Casimir bounds for Cr₄Ni₃ as a ring of 6 with one edge capped

Sites 1, 2, 7 are Ni²⁺ (s = 1); sites 3, 4, 5, 6 are Cr³⁺ (s = 3/2). H = Σ J Sᵢ·Sⱼ over 8 bonds (model values, cm⁻¹):
J = 20 on 1–2
J = 10 on 3–4, 4–5, 5–6
J = 8 on 1–7, 2–7
J = −4 on 1–6, 2–3
Bound E₀, the lowest of its 6912 energies, by splitting H into solvable pieces.

Bounds are rounded outwards (lower ones down, upper ones up). Gaps, the slack and its shares come from the printed numbers.

If H is a sum of pieces, E₀ is at least the sum of their lowest eigenvalues. S(A) sums the spins on the sites A, so S(A)² = Σ s(s+1) + 2Σ Sᵢ·Sⱼ. Two such spins of sizes a and b, coupled to c (written a ⊗ b → c), have S(A)·S(B) = [c(c+1) − a(a+1) − b(b+1)]/2. Images are under (1 2)(3 6)(4 5).

Minimizing each bond, E₀ ≥ −20×1×(1 + 1) − 2×4×1×(3/2) − 2×8×1×(1 + 1) − 3×10×(3/2)×(3/2 + 1) = −196.5. That would need S₄·S(3,5) = −2×3.75 = −7.5, below its minimum −6.

A star is a site with some of its neighbours. A linear program shares the couplings among stars:
  8 S₁·S(2,7) ≥ −8×1×(2 + 1) = −24; likewise S₂·S(1,7)
  5 S₄·S(3,5) ≥ −5×(3/2)×(3 + 1) = −30; likewise S₅·S(4,6)
  4 S₁·S₂ ≥ −4×1×(1 + 1) = −8
  −4 S₁·S₆ ≥ −4×1×(3/2) = −6; likewise S₂·S₃
  5 S₃·S₄ ≥ −5×(3/2)×(3/2 + 1) = −18.75; likewise S₅·S₆
Pairs in several pieces get their full J: 2×8 + 4 = 20 on 1–2; 2×5 = 10 on 3–4, 4–5 (and pairs equivalent by symmetry). So E₀ ≥ −2×24 − 2×30 − 8 − 2×6 − 2×18.75 = −165.5. No weights do better: ⟨Sᵢ·Sⱼ⟩ = −2 on 1–2; 1.5 on 1–6, 2–3; −1 on 1–7, 2–7; −3.75 on 3–4, 5–6; −2.25 on 4–5 obeys all such inequalities at this energy. But it makes S(1,2,7)² = 6 + 2×(−2 − 2×1) = −2, below its minimum 0.

Adding triangles:
  4 S(1,2,7)² ≥ 0
  5 S₄·S(3,5) ≥ −5×(3/2)×(3 + 1) = −30; likewise S₅·S(4,6)
  12 S₁·S₂ ≥ −12×1×(1 + 1) = −24
  −4 S₁·S₆ ≥ −4×1×(3/2) = −6; likewise S₂·S₃
  5 S₃·S₄ ≥ −5×(3/2)×(3/2 + 1) = −18.75; likewise S₅·S₆
Pairs in several pieces get their full J: 12 + 8 = 20 on 1–2; 2×5 = 10 on 3–4, 4–5 (and pairs equivalent by symmetry). Subtract the squares' s(s+1) terms, 12×2 = 24. So E₀ ≥ −2×30 − 24 − 2×6 − 2×18.75 − 24 = −157.5.

S(A)², S(B)² and S(A)·S(B) commute, so mixed pieces are solvable too, bonded or not:
  5 S₄·S(3,5) ≥ −5×(3/2)×(3 + 1) = −30; likewise S₅·S(4,6)
  8 S₇·S(1,2) + 10 S(1,2)² is least at 1 ⊗ 0 → 1: 8×0 + 10×0 = 0
  −4 S₁·S₆ ≥ −4×1×(3/2) = −6; likewise S₂·S₃
  5 S₃·S₄ ≥ −5×(3/2)×(3/2 + 1) = −18.75; likewise S₅·S₆
Pairs in several pieces get their full J: 2×5 = 10 on 3–4, 4–5 (and pairs equivalent by symmetry). Subtract the squares' s(s+1) terms, 20×2 = 40. So E₀ ≥ −2×30 − 2×6 − 2×18.75 − 40 = −149.5.

Any state's mean energy bounds E₀ from above. A collinear state with 2, 3, 5 down frustrates 1–7 and gives −3×22.5 − 20 − 8 − 2×6 + 8 = −99.5. In a coupled state Sᵢ acts as gᵢS(A) (projection theorem), with g = 1 at first. Joining A to B adds the energy K times the product S(A)·S(B), where K = Σ J gᵢgⱼ over the bonds between them:
  Align S(3,5) to 3: g = 1/2.
  Align S(4,6) to 3: g = 1/2.
  S(3,5) with S(4,6), 3 ⊗ 3 → 0: product (0 − 12 − 12)/2 = −12, K = 3×10×(1/2)×(1/2) = 7.5, energy −90.
  S₁ with S₂, 1 ⊗ 1 → 0: product (0 − 2 − 2)/2 = −2, K = 20, energy −40.
So E₀ ≤ −90 − 40 = −130, with S = 1 carried by S₇.

method | certified E₀ | relative gap to −136.43
8 bonds | ≥ −196.50 | 44%
+ 13 stars | ≥ −165.50 | 21%
+ 1 triangle | ≥ −157.50 | 15%
7 pieces as above | ≥ −149.50 | 9.6%
SDP, ⟨O†O⟩ ≥ 0 for O linear in the spins (12 moments, <0.1 s) | ≥ −177.33 | 30%
SDP, O quadratic (135 moments, <0.1 s) | ≥ −138.30 | 1.4%
collinear | ≤ −99.50 | 27%
coupled | ≤ −130.00 | 4.7%
diagonalization (blocks ≤ 220, <0.1 s) | −136.44 to −136.43 | 0

Uncertified ⟨Sᵢ·Sⱼ⟩, averaged over images, in the ground state (coupled state in brackets): −1.84 (−2.00) on 1–2, 0.94 (0.00) on 1–6, −0.07 (0.00) on 1–7, −3.24 (−3.00) on 3–4, −2.62 (−3.00) on 4–5. The last split's slack, −136.43 + 149.5 = 13.07, divides among its pieces by how far their means in that state (from unrounded correlations) exceed their minima:
piece | mean | minimum | share with images
5 S₃·S₄ | −16.2 | −18.75 | 39%
−4 S₁·S₆ | −3.76 | −6 | 34%
8 S₇·S(1,2) + 10 S(1,2)² | 2.06 | 0 | 16%
5 S₄·S(3,5) | −29.29 | −30 | 11%

Diagonalization finds S = 1 for the ground state. It puts other total spins, led by 0, above −135.42, so at least 1.01 cm⁻¹ higher.